Band minimum with Rashba spin–orbit coupling, in a rectangular lattice with plane group p2gg

A spin-½ particle in the infinite plane has H = p² + 0.6 p₁σy − 0.6 p₂σx + V, where p₁ and p₂ are the components of −i∇ along ∇x and across it (on the side of ∇y), and

V = 1.5 C₁ − 1.5 C₂
C₁ = sin 2x sin y
C₂ = sin x sin 2y

The coordinates are the phases bᵢ·r of the cell's reciprocal basis, so ∇² = ∂x² + 2∂y², with energies in units of ħ²b₁²/2m. Reciprocal vectors G = (h, j) have integer entries, and |G|² = h² + 2j². Bound its least energy E₁ over all Bloch vectors.

Bounds are rounded outwards (lower ones down, upper ones up), and squared distances are rounded up. Percentages come from the printed numbers.

Term by term V ≥ −(1.5×1 + 1.5×1) = −3, and subdividing the cell proves V ≥ v = −2.31. First bound E₀, the least energy of p² + V, whose eigenfunction is positive and so fully symmetric.

function | t = p² | mean square
f₁ = 1 | 0 | 1
f₂ = cos x cos y | 3 | 1/4
f₃ = sin 2x sin y | 6 | 1/4
f₄ = cos 2y | 8 | 1/2
f₅ = sin x sin 2y | 9 | 1/4
f₆ = cos 3x cos y | 11 | 1/4
f₇ = cos 4x | 16 | 1/2
f₈ = cos x cos 3y | 19 | 1/4
f₉ = cos 4x cos 2y | 24 | 1/4
f₁₀ = cos 3x cos 3y | 27 | 1/4

C₁f₁ = f₃
C₂f₁ = f₅
Vf₁ = 1.5 f₃ − 1.5 f₅
C₁f₃ = (1/4) f₁ − (1/4) f₄ − (1/4) f₇ + (1/4) f₉
C₂f₃ = (1/4) f₂ − (1/4) f₆ − (1/4) f₈ + (1/4) f₁₀
Vf₃ = 0.375 f₁ − 0.375 f₂ − 0.375 f₄ + 0.375 f₆ − 0.375 f₇ + 0.375 f₈ + 0.375 f₉ − 0.375 f₁₀

Orthogonal to f₁ and f₃, p² + V ≥ t + v ≥ 3 − 2.31 = 0.69. So E = −0.178 is a lower bound if the Schur complement of p² + V − E on f₁ and f₃ is nonnegative. Each other function lowers that by at most the product of its couplings over t + v − E, which leaves [[a, b], [b, c]], with
a = 0.178 − 0.5625/6.868 ≥ 0.096
c = 1.5445 − (9/256)/0.868 − 0.0703125/5.868 − (9/256)/8.868 − 0.0703125/13.868 − (9/256)/16.868 − (9/256)/21.868 − (9/256)/24.868 ≥ 1.4778
b = 0.375
As a > 0 and ac ≥ b², E₀ ≥ −0.178. From above, f₁ + u f₃ has energy (0.75 u + 1.5 u²)/(1 + 0.25 u²), and u = −0.25 gives E₀ ≤ −0.092. More functions give −0.15721 ≤ E₀ ≤ −0.15720.

Without V the least energy is min [p² − 0.6 |p|] = −0.09, so E₁ ≥ −2.4000. Multiplying the minimizing spinor plane wave by that eigenfunction gives E₁ ≤ E₀ − 0.09 ≤ −0.2472. Completing squares, H = (p₁ + 0.3σy)² + (p₂ − 0.3σx)² − 0.18 + V. A gauge field, even a matrix one, can't bring the kinetic energy below that of the spinor's modulus, so this diamagnetic inequality gives E₁ ≥ E₀ − 0.18 ≥ −0.3373. Or give a share s of p² to the spin terms and the rest to V, and add the two parts' least energies. These rows include the best of s = 0.1, 0.2, …, 0.9:

s | spin part ≥ | lattice part ≥ | E₁ ≥
0.2 | −0.4500 | −0.1971 | −0.6471
0.4 | −0.2250 | −0.2638 | −0.4888
0.6 | −0.1500 | −0.3965 | −0.5465

V's symmetries, with the spin turned to match, and time reversal leave 1/4 of the zone, a quadrilateral with corners Γ = (0, 0), X = (1/2, 0), Y = (0, 1/2) and S = (1/2, 1/2). Keep 214 spinor waves, and use H ≥ p² − 0.6 |p| − 2.31 on the rest, with |p| ≥ |G| − max |k|, in a Schur complement at energy 0.8, to get a lower matrix. Cut the domain into cells, and let μ be the lower matrix's least eigenvalue at k, which is at most the lowest band there. For any point c, μ − |k − c|² is concave in k, so its least value at the corners bounds the whole cell. With rounded entries, eight triangles give E₁ ≥ −0.2765:

corners | μ there | c | squared distance to c | least difference
Γ, Y, S | −0.1662, −0.0962, 0.0488 | (0.11, 0.21) | 0.1003, 0.1803, 0.3203 | −0.2765
Γ, (1/4, 0), (1/8, 1/8) | −0.1662, −0.2493, −0.2449 | (0.19, 0.06) | 0.0433, 0.0108, 0.0127 | −0.2601
(1/8, 1/8), (1/4, 0), (1/4, 1/8) | −0.2449, −0.2493, −0.2515 | (0.21, 0.07) | 0.0133, 0.0114, 0.0077 | −0.2607
(1/8, 1/8), (1/4, 1/8), (1/4, 1/4) | −0.2449, −0.2515, −0.2348 | (0.21, 0.15) | 0.0085, 0.0029, 0.0216 | −0.2564
(1/4, 0), (3/8, 1/8), (1/4, 1/8) | −0.2493, −0.2392, −0.2515 | (0.26, 0.07) | 0.0099, 0.0193, 0.0062 | −0.2592
(1/4, 0), X, (3/8, 1/8) | −0.2493, −0.2142, −0.2392 | (0.3, 0.05) | 0.0075, 0.0450, 0.0169 | −0.2592
(1/4, 1/8), (3/8, 1/8), (1/4, 1/4) | −0.2515, −0.2392, −0.2348 | (0.26, 0.15) | 0.0014, 0.0145, 0.0201 | −0.2549
(1/4, 1/4), X, S | −0.2348, −0.2142, 0.0488 | (0.36, 0.14) | 0.0363, 0.0588, 0.2788 | −0.2730

Ritz's value at about (0.301, 0), found by the bisection below, gives E₁ ≤ −0.251689. The slack is the distance to the best upper bound, as a share of E₀ − E₁ ≈ 0.0945. Now bisect the worst cell repeatedly, each half keeping its parent's bound if that is better. Here the corner values and distances aren't rounded.

method | E₁ ≥ | slack | time
diamagnetic | −0.3373 | 91% | –
sharing, s = 0.4 | −0.4888 | 251% | –
two triangles | −0.2831 | 33% | 86 ms
eight triangles | −0.2720 | 21% | 0.5 s
30 triangles | −0.2543 | 2.8% | 1.9 s
120 triangles | −0.25187 | 0.19% | 7.7 s
500 triangles | −0.251690 | 0.0011% | 28 s

So −0.251690 ≤ E₁ ≤ −0.251689. At Γ the band is at least −0.1662, so the minimum isn't there. The spin terms gain between 1.04 and 1.05 times what they do without V. At other couplings:

spin–orbit terms times | E₀ − E₁ | without V | a near-best k
0.5 | [0.0235, 0.0237] | 0.0225 | (0.15, 0.02)
1 | [0.0944, 0.0945] | 0.0900 | (0.30, 0)
1.5 | [0.2133, 0.2135] | 0.2025 | (0.45, 0)